Boundary terms in a cluster bound for the t–J model on the triangular lattice at n = 1/2

Spin-½ electrons move on an infinite two-dimensional lattice, and the operators c are projected so that no site is doubly occupied. The bond vectors, in the lattice basis, are (1,0), (0,1), (1,1). Each site has six bonds.

  H = Σ_bonds [−t T_ij + J(S_i·S_j − (1/4) n_i n_j)],

with T_ij = Σ_σ (c†_iσ c_jσ + h.c.), n_i = n_i↑ + n_i↓ and S_i the spin at i. Here t = 1 and J = 1. There are n = 1/2 electrons per site, and e is the ground-state energy per site.

Take the cluster 00 01 02 10 11 12 21 22, with sites numbered 1 to 8 in that order. Sites are named by position, so 10 is the site at (1,0). Which equalities between the means of equivalent operators raise its lower bound on e most, starting from equal weights?

Bounds are rounded outwards (lower ones down, upper ones up). Gaps and percentages come from the printed numbers.

Averaging a ground state over the lattice's symmetries keeps its energy and gives equivalent terms equal means. So if a cluster operator h has the same total coefficient, for each type of term, as one cell of H − μ Σ n_i, then e − 0.5μ = ⟨h⟩, which is at least the lowest level λ of h over all sectors of particle number and Sᶻ. Each bound has its own best μ, and a cluster's means refer to a mixture of the lowest states of h with the right density. The cluster has the bonds 12 14 15 23 25 26 36 45 47 56 57 58 68 78. Equal weights give
  h = −(3/14)(T_12 + T_14 + T_15 + T_23 + T_25 + T_26 + T_36 + T_45 + T_47 + T_56 + T_57 + T_58 + T_68 + T_78) + (3/14)(S_1·S_2 + S_1·S_4 + S_1·S_5 + S_2·S_3 + S_2·S_5 + S_2·S_6 + S_3·S_6 + S_4·S_5 + S_4·S_7 + S_5·S_6 + S_5·S_7 + S_5·S_8 + S_6·S_8 + S_7·S_8) − (3/56)(n_1 n_2 + n_1 n_4 + n_1 n_5 + n_2 n_3 + n_2 n_5 + n_2 n_6 + n_3 n_6 + n_4 n_5 + n_4 n_7 + n_5 n_6 + n_5 n_7 + n_5 n_8 + n_6 n_8 + n_7 n_8) − μ[0.125(n_1 + n_2 + n_3 + n_4 + n_5 + n_6 + n_7 + n_8)],
and e ≥ −1.9210 at μ ≈ −1.25. The largest sector has 560 states. Some of the means that should agree are (uncertified)
  T_12 0.294, T_14 0.583, T_15 0.562, T_23 0.637, T_25 0.328, T_26 0.550, T_45 0.526, T_47 0.567;
  S_1·S_2 −0.035, S_1·S_4 −0.035, S_1·S_5 −0.072, S_2·S_3 −0.171, S_2·S_5 −0.037, S_2·S_6 −0.241, S_4·S_5 −0.089, S_4·S_7 −0.156;
  n_1 n_2 0.185, n_1 n_4 0.089, n_1 n_5 0.110, n_2 n_3 0.262, n_2 n_5 0.300, n_2 n_6 0.335, n_4 n_5 0.212, n_4 n_7 0.213;
  n_1 0.321, n_2 0.631, n_3 0.565, n_4 0.513, n_5 0.508.

Upper bounds come from trial states. Uncorrelated sites, filled at random, have energy −0.1875. A Fermi sea with one fixed spin direction on each site (a net spin of 0.25 per site) gives e ≤ −0.9882. Separate strips holding 5/6 of the bonds, in matrix-product states of bond dimension 120, give e ≤ −1.4293. A gap is the distance from a lower bound to −1.4293, relative to the energy −0.1875 + 1.4293 = 1.2418 gained over the uncorrelated sites.

If operators F and G are equivalent in the lattice, a multiple of F − G may be added to h, and the best one forces ⟨F⟩ = ⟨G⟩. Below, operators are averaged over the permutations generated by (1 8)(2 6)(4 7). We write S_ij = ½ c†_i σ c_j + h.c. (σ being the Pauli matrices). For the five types of operator whose means disagree most, among simple ones on up to three orbitals, imposing just the most violated relation gives
  T_18 − T_27, with mean 0.620: e ≥ −1.8875;
  T_17 − T_24, with mean 0.538: e ≥ −1.8842;
  n_2 T_36 − n_1 T_25, with mean 0.442: e ≥ −1.8727;
  n_2 T_18 − n_1 T_27, with mean 0.367: e ≥ −1.8852;
  n_2 T_17 − n_4 T_67, with mean 0.345: e ≥ −1.8816.
Each step below makes such trials and keeps the best, reoptimizing all coefficients. An arrow is a translation, and ~ another symmetry.
step | F | G | their sites | ⟨F⟩, ⟨G⟩ before | both after | lower bound | its rise as a share of the starting gap
1 | n_2 T_36 | n_1 T_25 | 01 02 12 → 00 01 11 | 0.532, 0.090 | 0.238 | −1.8727 | 10%
2 | T_13 | T_18 | 00 02 ~ 00 22 | 0.082, −0.170 | 0.028 | −1.8666 | 1.2%
3 | T_17 | T_24 | 00 21 ~ 01 10 | 0.256, 0.029 | 0.153 | −1.8642 | 0.5%
4 | n_1 T_78 | n_3 T_15 | 00 21 22 ~ 02 00 11 | 0.355, 0.205 | 0.275 | −1.8545 | 2.0%
5 | T_14 | T_12 | 00 10 ~ 00 01 | 0.565, 0.452 | 0.509 | −1.8503 | 0.9%
6 | S_1·S_68 | S_1·S_36 | 00 12 22 ~ 00 02 12 | 0.033, −0.044 | 0.011 | −1.8457 | 0.9%
7 | n_5 T_23 | n_2 T_45 | 11 01 02 ~ 01 10 11 | 0.287, 0.216 | 0.244 | −1.8399 | 1.2%
8 | T_14 | T_25 | 00 10 → 01 11 | 0.515, 0.455 | 0.480 | −1.8375 | 0.5%
9 | T_18 | T_27 | 00 22 ~ 01 21 | 0.064, −0.044 | 0.006 | −1.8356 | 0.4%
10 | S_1·S_25 | S_2·S_36 | 00 01 11 → 01 02 12 | −0.105, −0.143 | −0.121 | −1.8312 | 0.9%
11 | T_47 | T_15 | 10 21 → 00 11 | 0.554, 0.459 | 0.471 | −1.8273 | 0.8%
12 | S_3·S_25 | S_4·S_12 | 02 01 11 ~ 10 00 01 | −0.035, −0.082 | −0.052 | −1.8227 | 0.9%
13 | T_23 | T_45 | 01 02 → 10 11 | 0.507, 0.463 | 0.485 | −1.8194 | 0.7%
14 | n_3 T_25 | n_4 T_12 | 02 01 11 ~ 10 00 01 | 0.274, 0.214 | 0.245 | −1.8162 | 0.7%
15 | S_1·S_5 | S_4·S_7 | 00 11 → 10 21 | −0.066, −0.124 | −0.069 | −1.8124 | 0.8%

At step 12 the largest mismatch, 0.051 between T_17 and T_35, would have gained 0.0011, against 0.0046 for the one kept. Steps 1, 2, 3, 4, 6, 7, 9, 10, 12 and 14 bring in operators that h did not contain. Rounded to three decimals, the final certificate, at μ = −0.804, adds to h
  −0.099(n_2 T_36 − n_1 T_25) + 0.113(T_13 − T_18) + 0.052(T_17 − T_24) + 0.074(n_1 T_78 − n_3 T_15) − 0.12(T_14 − T_12) + 0.07(S_1·S_68 − S_1·S_36) + 0.056(n_5 T_23 − n_2 T_45) + 0.323(T_14 − T_25) + 0.119(T_18 − T_27) + 0.28(S_1·S_25 − S_2·S_36) + 0.13(T_47 − T_15) + 0.248(S_3·S_25 − S_4·S_12) + 0.164(T_23 − T_45) + 0.166(n_3 T_25 − n_4 T_12) + 0.119(S_1·S_5 − S_4·S_7).
With 0, 1, 2, … electrons the lowest levels are about 0.00, −0.88, −1.410, −1.410, −1.411, −1.411, −1.407, −1.25, −0.71. The proved minimum gives e ≥ −1.4107 − 0.804 × 0.5 = −1.8127. A separate certificate, not shown, has less rounded coefficients, and its own minimum over all particle numbers gives −1.8124.

Optimizing the weights of H's terms imposes 25 relations and gives −1.7901. Whole families add to that:
family | more relations | lower bound | share of that gap closed
+ T_ij | 5 | −1.7802 | 2.7%
+ n_k n_i n_j | 21 | −1.7877 | 0.7%
+ S_i·S_j | 5 | −1.7888 | 0.4%
+ n_i n_j | 5 | −1.7893 | 0.2%
+ the families on up to two orbitals together | 15 | −1.7777 | 3.4%
The single families' largest mismatches at the optimized weights are T_17 0.224 against T_35 0.071; n_2 n_3 n_6 0.080 against n_1 n_4 n_5 0.066; S_3·S_5 0.003 against S_1·S_7 −0.036; n_3 n_5 0.245 against n_1 n_6 0.228.
The last row took 3 s from a warm start, and the 15 chosen relations reach 76% of its gain over their starting point.

The gap 0.3484 of the best bound splits among the terms of H by the difference of their uncertified means:
term | coefficient per site | mean in the bound | in the best trial state | part of the gap
T_ij | −3 | 0.47330 | 0.36696 | 0.3190
S_i·S_j | 3 | −0.06623 | −0.05403 | 0.0366
n_i n_j | −0.75 | 0.21203 | 0.22176 | −0.0073
These approximate parts add up to 0.3483.

Result: −1.7777 ≤ e ≤ −1.4293, a gap of 28%. The lower bound comes from adding the families on up to two orbitals together, by a separate certificate that is not shown. The best mean-field energy found, −0.9882, is too high by 0.4411 to 0.7895.